Ising network of five spins with a uniform cavity mode

With Pauli matrices X, Y, Z, and no cut-off on the quanta, whose energy is the unit,
H = h + a†a + gV(a + a†), g = 0.3,
h = 0.25(X₁ + X₂ + X₃ + X₄ + X₅) + 0.5(Z₁Z₂ + Z₁Z₄ + Z₂Z₃ + Z₂Z₅ + Z₃Z₄ + Z₃Z₅),
V = Z₁ + Z₂ + Z₃ + Z₄ + Z₅.
Enclose the lowest energy E.

Bounds are rounded outwards (lower ones down, upper ones up). Gaps come from the printed numbers.

h has the lowest level −2.4069. With |A|² = A†A, dropping |a + gV|² leaves h − 0.09V² ≥ −2.528, where
V² = 5 + 2(Z₁Z₂ + Z₁Z₃ + Z₁Z₄ + Z₁Z₅ + Z₂Z₃ + Z₂Z₄ + Z₂Z₅ + Z₃Z₄ + Z₃Z₅ + Z₄Z₅).
The bound ignores the commutators
C = [h, V] = −0.5i(Y₁ + Y₂ + Y₃ + Y₄ + Y₅),
D = [V, C] = −X₁ − X₂ − X₃ − X₄ − X₅,
C†C = 1.25 + 0.5(Y₁Y₂ + Y₁Y₃ + Y₁Y₄ + Y₁Y₅ + Y₂Y₃ + Y₂Y₄ + Y₂Y₅ + Y₃Y₄ + Y₃Y₅ + Y₄Y₅).

Eigenstates have ⟨[H, Va]⟩ = ⟨(C − V)a − gV²⟩ = 0. Adding cg times this and its adjoint turns the square into |a + g(1 − c)V − gcC|², and leaves h − g²[(1 + c²)V² − c(1 − c)D + c²C†C]. Its lowest level, a lower bound on E for any c, is at least −2.504 at c = 0.15, −2.502 at 0.2, −2.501 at 0.25, −2.504 at 0.3 and −2.515 at 0.4 (near the best of eleven values tried, 10 ms in all). For c = 0.25 the operator is
h − 0.095625V² + 0.016875D − 0.005625C†C = −0.48515625 + 0.233125(X₁ + X₂ + X₃ + X₄ + X₅) − 0.0028125(Y₁Y₂ + Y₁Y₃ + Y₁Y₄ + Y₁Y₅ + Y₂Y₃ + Y₂Y₄ + Y₂Y₅ + Y₃Y₄ + Y₃Y₅ + Y₄Y₅) + 0.30875(Z₁Z₂ + Z₁Z₄ + Z₂Z₃ + Z₂Z₅ + Z₃Z₄ + Z₃Z₅) − 0.19125(Z₁Z₃ + Z₁Z₅ + Z₂Z₄ + Z₄Z₅).

The adiabatic bound works with the coordinate q = (a + a†)/2 instead. The zero-point energy of an oscillator of frequency κ gives a†a ≥ (1 − κ²)q² − (1 − κ)/2, and what is left can be minimized at each q. The lowest level of h + 0.6qV is concave in q, so it lies above its chords, and its slope is at most 3 in size. At q = 0, ±0.25, …, ±1.75 it is at least −2.407, −2.447, −2.546, −2.679, −2.836, −3.025, −3.268, −3.595. With κ = 0.65 the worst piece is −2.407 − 0.16q + 0.5775q² − 0.175, at q ≈ 0.139, so E ≥ −2.594. A finer and wider grid gives −2.563 at κ = 0.75, and a coherent state at q = 0 gives E ≤ −2.406.

Ritz gives −2.4681 with 1 quantum, −2.47331 with 2 and −2.4738924 with 4. From below, E ≥ x if every 32×32 pivot Fₙ = h + n − x − (n + 1)g²VFₙ₊₁⁻¹V is positive, where a completed square shows Fₙ ≥ n/2 for large n. With that and Ritz at 20 quanta, E is in [−2.4739006, −2.4739005] (50 ms). Relative to the shift from h's level (≈ 0.0670) the gaps are 81% (square), 40% (commutator) and 133% (adiabatic).

uncertified means | h | V² | D | C†C
lowest level at c = 0 | −2.39 | 1.49 | 2.61 | 1.52
at c = 0.25 | −2.40 | 1.43 | 2.51 | 1.51
Ritz state, with ⟨a†a⟩ ≈ 0.047 | −2.37 | 1.36 | 2.32 | 1.61

As g varies, with the lower bounds on the left:
g | square | commutator (c) | adiabatic (κ) | E | coherent state
0.075 | −2.414 | −2.413 (0.25) | −2.418 (0.98) | [−2.411, −2.410] | −2.406
0.15 | −2.436 | −2.430 (0.25) | −2.449 (0.92) | [−2.423, −2.422] | −2.406
0.225 | −2.472 | −2.458 (0.25) | −2.498 (0.85) | [−2.444, −2.443] | −2.406
0.3 | −2.528 | −2.501 (0.25) | −2.563 (0.75) | [−2.474, −2.473] | −2.406
0.45 | −2.796 | −2.736 (0.15) | −2.864 (0.2) | [−2.601, −2.600] | −2.435
0.6 | −6.096 | −6.094 (0.01) | −6.564 (0.05) | [−6.071, −6.070] | −6.065